Certified correlations of the spin-(1, ½, ½, ½) Heisenberg AB₃ chain

Each cell n ∈ ℤ has spins aₙ, bₙ, cₙ and dₙ of lengths 1, ½, ½ and ½ (ħ = 1), and

H = Σₙ [aₙ·bₙ + aₙ·cₙ + aₙ·dₙ + bₙ·aₙ₊₁ + cₙ·aₙ₊₁ + dₙ·aₙ₊₁].

Bound the mean of O = aₙ·aₙ₊₁, averaged over n, in every ground state, and then other correlations.

Bounds, including those on probabilities, are rounded outwards (lower ones down, upper ones up). Widths and probabilities come from the printed bounds.

The spectrum of O runs from −2 to 1. A matrix-product state of bond dimension χ = 48 has energy at most U = −3.8619 per cell. A ground state of H is a trial state for H + tΣₙO, so if that operator's energy is at least L(t), then t⟨O⟩ ≥ L(t) − U.

For t = 1, that operator is the sum of the translates of

K = a₁·b₁ + a₁·c₁ + a₁·d₁ + b₁·a₂ + c₁·a₂ + d₁·a₂ + a₁·a₂.

The sectors of K begin at −3.5 for total spin ½, −2 for 3/2, 0.5 for 5/2 and 4 for 7/2. So ⟨O⟩ ≥ (−3.5 + 3.8619)/1 ≥ 0.361.

Averaged over translations, any state's density matrix on the consecutive sites b₁, c₁, d₁, a₂, b₂, c₂, d₂, a₃, b₃, c₃ (written b₁…c₃) has equal marginals on its first and last six spins. Minimizing the energy over all such matrices, at round values of t picked with hindsight from the optimization below, gives:

t | L(t) | ⟨O⟩
−10 | −13.799 | ≤ 0.994
−5 | −8.821 | ≤ 0.992
−2 | −5.858 | ≤ 0.999
0.2 | −3.7682 | ≥ 0.468
0.5 | −3.543 | ≥ 0.637
1 | −3.324 | ≥ 0.537

With t optimized for each side, and shown rounded, the interval closes as follows. Each row rests on separate certificates, which are not printed. At infinite t, H drops out, which leaves a bound on O alone, such as an end of its spectrum. Widths are fractions of the operator's spectral range.

best cluster tried of each length, by L(0) | L(0) | best t (lower, upper) | ⟨O⟩ | width | time
a₁…a₂ | −4.50001 | 1.0, −∞ | 0.361 to 1 | 21% | 0.06 s
a₁…b₂ | −4.50001 | 1.0, −∞ | 0.361 to 1 | 21% | 0.1 s
a₁…d₂ | −4.00001 | 0.612, −∞ | 0.624 to 1 | 13% | 0.3 s
b₁…b₃ | −3.956 | 0.583, −∞ | 0.635 to 1 | 12% | 0.8 s
b₁…c₃ | −3.937 | 0.56, −4.5 | 0.640 to 0.992 | 12% | 2 s

Without any U, b₁…c₃ allows −2 to 1; with U = −2.99999 (χ = 1), −0.280 to 1; with U = −3.514 (χ = 2), 0.193 to 1; with U = −3.821 (χ = 4), 0.573 to 0.998.

The same method bounds other means. The last two columns, from the density matrix that gives L(0) and from the trial state, are uncertified.

operator | spectral range | proved on b₁…c₃ | width | at L(0) | trial state
aₙ·bₙ | 1.5 | −0.811 to −0.456 | 24% | −0.648 | −0.644
bₙ·cₙ | 1 | 0.211 to 0.25 | 3.9% | 0.250 | 0.250
dₙ·bₙ₊₁ | 1 | 0.158 to 0.25 | 9.2% | 0.234 | 0.217
aₙ·aₙ₊₁ | 3 | 0.640 to 0.992 | 12% | 0.923 | 0.807
aₙ·bₙ₊₁ | 1.5 | −0.595 to −0.185 | 27% | −0.407 | −0.357
dₙ·bₙ₊₂ | 1 | 0.059 to 0.25 | 19% | 0.225 | 0.175

These averages over n have consequences. The spins aₙ and bₙ add up to ½ with mean probability 63.7 to 87.4%.